A one-dimensional cluster ABC with contact forces

The real line holds one particle A of mass 2, one particle B of mass 1 and one particle C of mass 1. H = Σpᵢ²/2mᵢ + Σgᵢⱼδ(xᵢ − xⱼ) over three pairs (ħ = 1), where g(AB) = −4, g(AC) = −1 and g(BC) = 0. Is ABC stable, and where is the bottom E of its spectrum?

Decimal bounds, including those on the margin of stability, are rounded outwards (lower ones down, upper ones up). Percentages come from the printed bounds.

A pair of reduced mass μ has the cusp exp(−κ|x|), with κ = −μg: κ(AB) = 4 × 2/3 = 8/3, κ(AC) = 1 × 2/3 = 2/3 and κ(BC) = 0 × 1/2 = 0. So AB is bound at −½ × 8/3 × 4 = −16/3 and AC is bound at −½ × 2/3 × 1 = −1/3.

Hall–Post: the internal kinetic energy is the sum of the pairs' relative ones with weights (mᵢ + mⱼ)/4, and each weight divides that pair's energy. That gives E ≥ −(16/3)/(3/4) − (1/3)/(3/4) = −68/9 ≥ −7.5556.

Barta: E is at least the least Hψ/ψ of any positive ψ. The product ψ of the three cusps cancels every δ, and decays in each gap at the rate a = Σκ of the pairs spanning it. With vᵢ = −∂ᵢ ln ψ/mᵢ, the three orderings up to reflection have
ordering | a | v | Hψ/ψ = −Σ½mv² | probability
ABC | 10/3, 2/3 | −5/3, 8/3, 2/3 | −25/9 − 32/9 − 2/9 = −59/9 | 2/5
ACB | 10/3, 8/3 | −5/3, 2/3, 8/3 | −25/9 − 2/9 − 32/9 = −59/9 | 1/10
BAC | 8/3, 2/3 | −8/3, 1, 2/3 | −32/9 − 1 − 2/9 = −43/9 | 1/2
The least value, in ABC and ACB, proves E ≥ −59/9 ≥ −6.5556. The probabilities go as 1/Πa, and averaging gives E ≤ −17/3 ≤ −5.6666.

The v need not be a gradient. Squaring ∂ᵢ + mᵢvᵢ proves E ≥ −max Σ½mv² whenever the separation speeds of two neighbours, before and after their exchange, add up to at least −2g: 8 for AB, 2 for AC and 0 for BC. The optimum rounds to this, with v reversed and negated in mirror images.
ordering | v | Σ½mv²
ABC | −1.56, 2.46, 0.68 | 5.6906
ACB | −1.57, 0.68, 2.46 | 5.7219
BAC | −2.92, 1.06, 0.81 | 5.71485
In BAC, for instance, BA has 3.98 + 4.02 = 8 with ABC and AC has −0.25 + 2.25 = 2 with BCA. Hence E ≥ −5.7219.

For an upper bound, let the rate in a gap depend freely on the two groups that it separates: a = 3.2 for A–BC, 2.8 for B–AC and 0.73 for C–AB.
ordering | probability | v | Σ½mv² | contacts Σga
ABC | 0.4160 | −1.6, 2.47, 0.73 | 5.877 | −12.8
ACB | 0.1085 | −1.6, 0.4, 2.8 | 6.560 | −3.2
BAC | 0.4755 | −2.8, 1.035, 0.73 | 5.258 | −11.2 − 0.73 = −11.93
The unrounded entries give E ≤ −5.6884, and sums of 3, 8 and 24 such functions give −5.6918, −5.6947 and −5.6954 (0.54 s).

Against E ≤ −5.6954, relative gaps are 33% for Hall–Post, 15% for Barta and 0.18% for the unrounded v, whose bound is −5.7054 (9 ms). Uncertified, the optimum's multipliers (and the trial state) give probability 0.457 (0.468) to BAC, 0.425 (0.419) to ABC and 0.118 (0.113) to ACB, while ⟨δ⟩ is 2.67 (2.67) for AB, 0.74 (0.71) for AC and 0.58 (0.60) for BC.

Thresholds are −16/3 for C + AB, −1/3 for B + AC and 0 for A + BC. So ABC is stable, by at least 0.3620 and at most 0.3721, against C + AB.